Casimir bounds for a Heisenberg magnet on an infinite kagome strip

Site i has spin sᵢ and spin vector Sᵢ (ħ = 1). H is the sum of h over all shifts of the site numbers by multiples of 5. Enclose the ground-state energy per cell, e₀, for
  (a) h = 2S₁·S₂ + 3S₁·S₃ + 2S₂·S₃ + 2S₂·S₆ + 3S₃·S₄ + 2S₃·S₅ + 2S₄·S₅ + 2S₅·S₉, with spin 1/2 on sites 1, 2, 4 and 5; 3/2 on site 3
  (b) h = 2S₁·S₂ + 3S₁·S₃ + 2S₂·S₃ + S₂·S₆ + 3S₃·S₄ + 2S₃·S₅ + 2S₄·S₅ + S₅·S₉, with all spins 1/2

(a) Giving each term its own lowest eigenvalue, e₀ ≥ −37/2. Larger blocks can do better, and the addition of angular momenta solves some of them. Translates of a term count as the same term.

If the spins of two groups of sites add up to p ≥ q, the scalar product of their spin vectors is at least −q(p + 1). Allowing stars (a site with some of its neighbours), write h as the sum of the left sides in
  (3/2)S₆·(S₂ + S₇ + S₈) ≥ −(3/2)·(1/2)·(7/2) = −21/8
  (1/2)S₂·(S₁ + S₃ + S₆) ≥ −(1/2)·(1/2)·(7/2) = −7/8
  (3/2)S₃·(S₁ + S₂ + S₄ + S₅) ≥ −(3/2)·(3/2)·3 = −27/4
  (3/2)S₉·(S₅ + S₈ + S₁₀) ≥ −21/8
  (1/2)S₅·(S₃ + S₄ + S₉) ≥ −7/8
The shared terms add up: 3/2 + 1/2 = 2 for S₂·S₆, S₁·S₂, S₃·S₅, S₅·S₉, S₄·S₅; 3/2 + 3/2 = 3 for S₁·S₃, S₃·S₄; 1/2 + 3/2 = 2 for S₂·S₃. So e₀ ≥ −55/4 = −13.75.

Over all pairs of a group with total spin S, Σ Sᵢ·Sⱼ = [S(S+1) − Σ sᵢ(sᵢ+1)]/2. Allowing fully connected groups, write h as the sum of the left sides in
  (3/2)S₆·(S₂ + S₈) ≥ −(3/2)·(1/2)·3 = −9/4
  (1/2)S₂·(S₁ + S₃ + S₆) ≥ −7/8
  (3/2)S₉·(S₅ + S₈) ≥ −9/4
  (1/2)S₅·(S₃ + S₄ + S₉) ≥ −7/8
  (3/2)[S₁·S₂ + S₁·S₃ + S₂·S₃] ≥ (3/2)(3/4 − 2·(3/4) − 15/4)/2 = −27/8
  (3/2)[S₃·S₄ + S₃·S₅ + S₄·S₅] ≥ (3/2)(3/4 − 15/4 − 2·(3/4))/2 = −27/8
Here 3/2 + 1/2 = 2 for S₂·S₆, S₅·S₉; 3/2 + 3/2 = 3 for S₁·S₃, S₃·S₄; 1/2 + 3/2 = 2 for S₁·S₂, S₂·S₃, S₃·S₅, S₄·S₅. So e₀ ≥ −13.

For an upper bound, take the state, repeated every ten sites, with
  S₁ + S₂ + S₄ + S₅ (spin 2) and S₃ coupled to spin 1/2 down, with scalar product −9/2 and ⟨S₁ᶻ⟩ = ⟨S₂ᶻ⟩ = ⟨S₄ᶻ⟩ = ⟨S₅ᶻ⟩ = −1/4, ⟨S₃ᶻ⟩ = 1/2
  S₆ + S₇ + S₉ + S₁₀ (spin 2) and S₈ coupled to spin 1/2 up, with scalar product −9/2 and ⟨S₆ᶻ⟩ = ⟨S₇ᶻ⟩ = ⟨S₉ᶻ⟩ = ⟨S₁₀ᶻ⟩ = 1/4, ⟨S₈ᶻ⟩ = −1/2
In a group of sites at its largest spin p, Sᵢ acts as sᵢ/p times the group's spin, and an inner bond gives sᵢsⱼ. The moments follow from a rule: if spins p and q are coupled to total spin S with Sᶻ = S, the first has the mean z component [S(S+1) + p(p+1) − q(q+1)]/(2S + 2). A bond between separate factors of the state gives ⟨Sᵢᶻ⟩⟨Sⱼᶻ⟩. Two cells give e₀ ≤ [2·(1/4) + 3·(−9/8) + 2·(−9/8) + 2·(−1/4)·(1/4) + 3·(−9/8) + 2·(−9/8) + 2·(1/4) + 2·(−1/4)·(1/4) + 2·(1/4) + 3·(−9/8) + 2·(−9/8) + 2·(1/4)·(−1/4) + 3·(−9/8) + 2·(−9/8) + 2·(1/4) + 2·(1/4)·(−1/4)]/2 = −21/2 = −10.5.

Hence −13 ≤ e₀ ≤ −10.5, a gap of 24% of the trial energy's depth below the spectrum's mean (at 0). A ring of 10 sites gives −11.274 (uncertified).

(b) Term by term, e₀ ≥ −12.

Allowing stars, write h as the sum of the left sides in
  S₁·(S₂ + S₃) ≥ −(1/2)·2 = −1
  (1/2)S₆·(S₂ + S₇ + S₈) ≥ −(1/2)·(1/2)·(5/2) = −5/8
  (1/2)S₂·(S₁ + S₃ + S₆) ≥ −5/8
  (3/2)S₃·(S₁ + S₂ + S₄ + S₅) ≥ −9/4
  S₄·(S₃ + S₅) ≥ −1
  (1/2)S₉·(S₅ + S₈ + S₁₀) ≥ −5/8
  (1/2)S₅·(S₃ + S₄ + S₉) ≥ −5/8
Here 1 + 1/2 + 1/2 = 2 for S₁·S₂, S₄·S₅; 1 + 1/2 + 3/2 = 3 for S₁·S₃; 1/2 + 1/2 = 1 for S₂·S₆, S₅·S₉; 1/2 + 3/2 = 2 for S₂·S₃; 3/2 + 1 + 1/2 = 3 for S₃·S₄; 3/2 + 1/2 = 2 for S₃·S₅. So e₀ ≥ −27/4 = −6.75.

Allowing fully connected groups, write h as the sum of the left sides in
  S₆·(S₂ + S₈) ≥ −1
  S₉·(S₅ + S₈) ≥ −1
  2[S₁·S₂ + S₁·S₃ + S₂·S₃] ≥ 2(3/4 − 3·(3/4))/2 = −3/2
  2[S₃·S₄ + S₃·S₅ + S₄·S₅] ≥ −3/2
Here 1 + 2 = 3 for S₁·S₃, S₃·S₄. So e₀ ≥ −5.

For an upper bound, take the state, repeated every ten sites, with
  S₆ + S₇ (spin 1) and S₂ + S₈ (spin 1) coupled to spin 0, with scalar product −2
  the singlets S₁·S₃ = S₄·S₅ = S₉·S₁₀ = −3/4
Two cells give e₀ ≤ [3·(−3/4) − 1/2 + 2·(−3/4) + 2·(1/4) + 3·(−1/2) + 2·(−1/2) + 2·(−3/4)]/2 = −31/8 = −3.875.

Hence −5 ≤ e₀ ≤ −3.875, a gap of 29% of the trial energy's depth below the spectrum's mean (at 0). A ring of 10 sites gives −4.298.